Two-electron density-matrix bounds for HBeMg, (5e, 9o)

The model geometry is linear, with these bond lengths in Å: Mg–Be 2.59; Be–H 1.36. H is the Coulomb Hamiltonian of 5 electrons in the 9 natural orbitals of a ²A₁ CASSCF/cc-pVDZ solution, with 6 inner orbitals (4 a₁, 1 b₁, 1 b₂) kept full. This finite model is defined by its integrals in double precision, and its lower bounds say nothing about the continuum.

Orbitals (C2v labels; main atomic weights):
1 (a₁): σ(Be–H); H 1s 69%, Be 2s 22%
2 (a₁): σ(Mg–Be); Mg 3s 55%, Be 2s 28%
3 (a₁): mixed σ; Mg 3s 39%, Mg 3p 31%, Be 2s 18%
4 (b₁), 5 (b₂): π(Mg–Be); Mg 3p 47%, Be 2p 36%, non-valence 17%
6 (a₁): σ*(Mg–Be); Mg 3p 59%, Be 2s 17%, non-valence 10%
7 (a₁): σ*(Be–H); Be 2p 66%, H 1s 21%
8 (b₁), 9 (b₂): π*(Mg–Be); Mg 3p 49%, Be 2p 38%, non-valence 13%

The determinant Φ with occupations |221000000⟩ and unpaired spins up lies at −214.7719 hartree. E is H's lowest doublet eigenvalue, in millihartree (mEh) from there, and −E will be called the correlation energy. How closely does each positivity condition bound E, and what does it forbid?

Energy bounds are rounded outwards (lower ones down, upper ones up). The gaps and percentages that follow come from the printed numbers, and are rounded down where marked ≥.

⟨H⟩ is linear in the one- and two-electron density matrices (the moments), so its minimum under conditions that every state obeys is a lower bound, here certified in interval arithmetic. The minimizing moments are called the optimum. With annihilators a, occupations n = a†a and their total N, ⟨B†B⟩ ≥ 0 for any linear combination B of monomials aa (D), a†a† (Q) or a†a (G). For aaa (T1) or a†aa (T2), the three-electron terms cancel in ⟨B†B + BB†⟩ ≥ 0. With S_z = S = 1/2, the sum rules are ⟨X(N↑ − 3)⟩ = ⟨X(N↓ − 2)⟩ = ⟨XS₊⟩ = 0 for X = 1 or a†a. They fix 3 ↑↑, 6 ↑↓ and 1 ↓↓ electron pairs, and 15, 42 and 21 hole pairs. The 1,455 distinct moments fill blocks of these sizes.
operators | A₁ | A₂ | B₁ | B₂
D, Q, ΔS_z = 0 | 33 | 8 | 20 | 20
D, Q, ΔS_z = ±1 | 12 | 4 | 10 | 10
G, ΔS_z = 0 | 66 | 16 | 40 | 40
G, ΔS_z = ±1 | 33 | 8 | 20 | 20
T1, ΔS_z = ±1/2 | 100 | 60 | 82 | 82
T1, ΔS_z = ±3/2 | 20 | 20 | 22 | 22
T2, ΔS_z = ±1/2 | 345 | 180 | 264 | 264
T2, ΔS_z = ±3/2 | 100 | 60 | 82 | 82

H couples Φ by V = 62 mEh to a function with occupations |201200000⟩ that lies Δ = 431 above it, so those two alone reach about Δ/2 − √(V² + Δ²/4) = −8.7. Full CI (510 ²A₁ functions) gives a state Ψ with the leading weights |221000000⟩ 0.921, |201200000⟩ 0.015, |201020000⟩ 0.015, |211001000⟩ 0.011, |210100010⟩ 0.0076, |210010001⟩ 0.0076 and occupations 1.980, 1.892, 0.982, 0.039, 0.039, 0.025, 0.018, 0.012, 0.012. Ψ proves E ≤ −51.6621 and is numerically exact, so a lower bound's gap to that is its own slack. Among cheaper upper bounds, CISD (96 functions) gives −49.83, CISDT (276 functions) gives −50.64 and CISDTQ (456 functions) gives −51.6473, with excitations counted by orbital occupations.

In the ladder, Pauli caps each spin orbital at one electron. An eigenvalue is the least value of a condition's mean square over B with coefficients of norm 1, and the last column has those below −10⁻⁵ of the next two conditions, at each optimum.
conditions | E ≥ | gap | gap over −E | seconds | eigenvalues
D | −1001 | 949.3379 | 1838% | 2.3 | Q −1.5, G −3.8
D+Pauli | −675 | 623.3379 | 1207% | 3.0 | Q −1.0, G −2.2
DQ | −117.7 | 66.0379 | 128% | 2.5 | G −0.27, T1 −0.18
DG | −54.62 | 2.9579 | 5.7% | 3.4 | Q −0.0088, T1 −0.0086
DQG | −54.33 | 2.6679 | 5.2% | 4.4 | T1 −0.0030, T2 −0.0082
DQG+T1 | −53.84 | 2.1779 | 4.2% | 7.8 | T2 −0.0051
DQG+T2 | −51.7082 | 0.0461 | 0.089% | 54 | T1 −0.00003
DQG+T1+T2 | −51.7035 | 0.0414 | 0.080% | 59 | –

D alone lets orbital 1 [σ(Be–H)] hold 2.43 electrons, and Pauli closes 34% of the D gap.

The D+Pauli optimum violates Q, for example on orbital 1 [σ(Be–H)]. For B = a†₁↑a†₁↓, B†B = (1−n₁↑)(1−n₁↓) = 1 − n₁↑ − n₁↓ + n₁↑n₁↓ has the mean 0.009 in Ψ, but −0.943 in that optimum. In all, Q closes 89% of the D+Pauli gap. Imposing this inequality alone gives E ≥ −372, or 54% of the gain from Q.

The DQ optimum violates G, for example on orbitals 1 [σ(Be–H)] and 2 [σ(Mg–Be)]. For B = a†₁↑a₂↓, B†B = (1−n₁↑)n₂↓ = n₂↓ − n₁↑n₂↓ has the mean 0.008 in Ψ, but −0.043 in that optimum. In all, G closes 96% of the DQ gap. Imposing this inequality alone gives E ≥ −117.2, or 0.8% of the gain from G. All of G on these 2 orbitals gives E ≥ −115.0, or 4.3% of that gain.

The DG optimum violates Q, for example on orbitals 1 [σ(Be–H)], 6 [σ*(Mg–Be)] and 7 [σ*(Be–H)]. Take B₁ = a†₇↑a†₇↓, B₂ = a†₆↓a†₇↑, B₃ = a†₆↑a†₇↓ and B₄ = a†₁↑a†₁↓.
rounded mean of | Ψ | DG
B₁†B₁ = (1−n₇↑)(1−n₇↓) = 1 − n₇↑ − n₇↓ + n₇↑n₇↓ | 0.9885 | 0.9882
B₂†B₂ = (1−n₆↓)(1−n₇↑) = 1 − n₆↓ − n₇↑ + n₆↓n₇↑ | 0.9843 | 0.9832
B₃†B₃ = (1−n₆↑)(1−n₇↓) = 1 − n₆↑ − n₇↓ + n₆↑n₇↓ | 0.9766 | 0.9755
B₄†B₄ = (1−n₁↑)(1−n₁↓) = 1 − n₁↑ − n₁↓ + n₁↑n₁↓ | 0.0089 | 0.0080
B₁†B₂ = (1 − n₇↑)a†₆↓a₇↓ | 0.0012 | 0.0010
B₁†B₃ = −(1 − n₇↓)a†₆↑a₇↑ | −0.0035 | −0.0034
B₁†B₄ = a₇↓a₇↑a†₁↑a†₁↓ = a†₁↑a†₁↓a₇↓a₇↑ | −0.0759 | −0.0782
B₂†B₃ = a₇↑a₆↓a†₆↑a†₇↓ = a†₆↑a†₇↓a₇↑a₆↓ | −0.0015 | −0.0013
B₂†B₄ = a₇↑a₆↓a†₁↑a†₁↓ = a†₁↑a†₁↓a₇↑a₆↓ | −0.0342 | −0.0363
B₃†B₄ = a₇↓a₆↑a†₁↑a†₁↓ = a†₁↑a†₁↓a₇↓a₆↑ | 0.0319 | 0.0321
For B = 2B₁ + B₂ − B₃ + 24B₄, the last column gives ⟨B†B⟩ = 4×0.9882 + 0.9832 + 0.9755 + 576×0.0080 + 4×0.0010 + 4×0.0034 − 96×0.0782 + 2×0.0013 − 48×0.0363 − 48×0.0321 = −0.2507, against 0.6039 in Ψ. In all, Q closes 9.8% of the DG gap. Imposing this 4×4 block alone gains next to nothing. All of Q on these 3 orbitals gains next to nothing.

The DQG optimum violates T1, for example on orbitals 1 [σ(Be–H)], 3 [mixed σ], 6 [σ*(Mg–Be)] and 7 [σ*(Be–H)]. Take B₁ = a₆↑a₃↑a₁↑ and B₂ = a₇↑a₃↑a₁↑ (braces are anticommutators).
rounded mean of | Ψ | DQG
{B₁†, B₁} = n₁↑n₃↑n₆↑ + (1−n₁↑)(1−n₃↑)(1−n₆↑) = 1 − n₁↑ − n₃↑ − n₆↑ + n₁↑n₃↑ + n₁↑n₆↑ + n₃↑n₆↑ | 0.0067 | 0.0062
{B₂†, B₂} = n₁↑n₃↑n₇↑ + (1−n₁↑)(1−n₃↑)(1−n₇↑) | 0.0011 | 0.0009
{B₁†, B₂} = [n₁↑n₃↑ − (1−n₁↑)(1−n₃↑)]a†₆↑a₇↑ = −(1 − n₁↑ − n₃↑)a†₆↑a₇↑ | 0.0023 | 0.0031
In the last column the cross term's size exceeds the Cauchy–Schwarz limit √(0.0062×0.0009) = 0.0024. For B = B₁ − 2B₂, ⟨B†B + BB†⟩ = 0.0062 + 4×0.0009 − 4×0.0031 = −0.0026, against 0.0019 in Ψ. In all, T1 closes 18% of the DQG gap. Imposing this 2×2 block alone gains next to nothing. All of T1 on these 4 orbitals gains next to nothing.

The DQG optimum violates T2, for example on orbitals 1 [σ(Be–H)], 2 [σ(Mg–Be)], 6 [σ*(Mg–Be)] and 7 [σ*(Be–H)]. Take B₁ = a†₂↓a₆↑a₁↑ and B₂ = a†₂↓a₇↑a₁↑.
rounded mean of | Ψ | DQG
{B₁†, B₁} = n₁↑(1−n₂↓)n₆↑ + (1−n₁↑)n₂↓(1−n₆↑) = n₂↓ − n₁↑n₂↓ + n₁↑n₆↑ − n₂↓n₆↑ | 0.0204 | 0.0149
{B₂†, B₂} = n₁↑(1−n₂↓)n₇↑ + (1−n₁↑)n₂↓(1−n₇↑) | 0.0028 | 0.0000
{B₁†, B₂} = [n₁↑(1−n₂↓) − (1−n₁↑)n₂↓]a†₆↑a₇↑ = (n₁↑ − n₂↓)a†₆↑a₇↑ | 0.0071 | 0.0060
In the last column B₂ has a mean square of about zero, which by Cauchy–Schwarz leaves no room for such a cross term. For B = B₁ − 2B₂, ⟨B†B + BB†⟩ = 0.0149 + 4×0.0000 − 4×0.0060 = −0.0091, against 0.0032 in Ψ. In all, T2 closes 98% of the DQG gap. Imposing this 2×2 block alone gives E ≥ −54.29, or 1.5% of the gain from T2. All of T2 on these 4 orbitals gives E ≥ −53.97, or 14% of that gain.

T2 closes 98% of the DQG+T1 gap. Its eigenvalue −0.0051 at that optimum belongs to B = 0.39 a†₁↓a₂↓a₂↑ + 0.38 n₂↓a₂↑ + 0.29 n₂↓a₃↑ − 0.25 a†₁↓a₃↑a₂↓ + 0.17 a†₈↑a₄↑a₃↑ + …

The optima's moments, here and above, are uncertified. In this selection, n with no arrow counts both spins, and S is an orbital's spin.
rounded mean of | Ψ | DQG+T1+T2 | DQG+T1 | DQG | DQ
n₁ | 1.980 | 1.979 | 1.976 | 1.976 | 1.852
n₂ | 1.892 | 1.892 | 1.885 | 1.886 | 1.690
n₃ | 0.982 | 0.982 | 0.979 | 0.979 | 0.775
n₄, n₅ | 0.039 | 0.039 | 0.043 | 0.042 | 0.200
n₆ | 0.025 | 0.025 | 0.026 | 0.026 | 0.042
n₇ | 0.018 | 0.018 | 0.019 | 0.019 | 0.063
n₈, n₉ | 0.012 | 0.013 | 0.015 | 0.015 | 0.089
a†₄↑a†₄↓a₂↓a₂↑ | −0.118 | −0.118 | −0.121 | −0.122 | −0.226
a†₇↑a†₇↓a₁↓a₁↑ | −0.076 | −0.076 | −0.078 | −0.079 | −0.107
a†₆↑a†₆↓a₂↓a₂↑ | −0.053 | −0.054 | −0.057 | −0.059 | −0.066
S₃·S₆ | −0.006 | −0.006 | −0.007 | −0.008 | −0.004
S₂·S₃ | −0.006 | −0.006 | −0.006 | −0.006 | 0.016

So −51.7035 ≤ E ≤ −51.6621. CISD provably holds at least 49.83/54.33 ≥ 91.7% of the correlation energy by DQG, and 49.83/51.7035 ≥ 96.3% by DQG+T1+T2.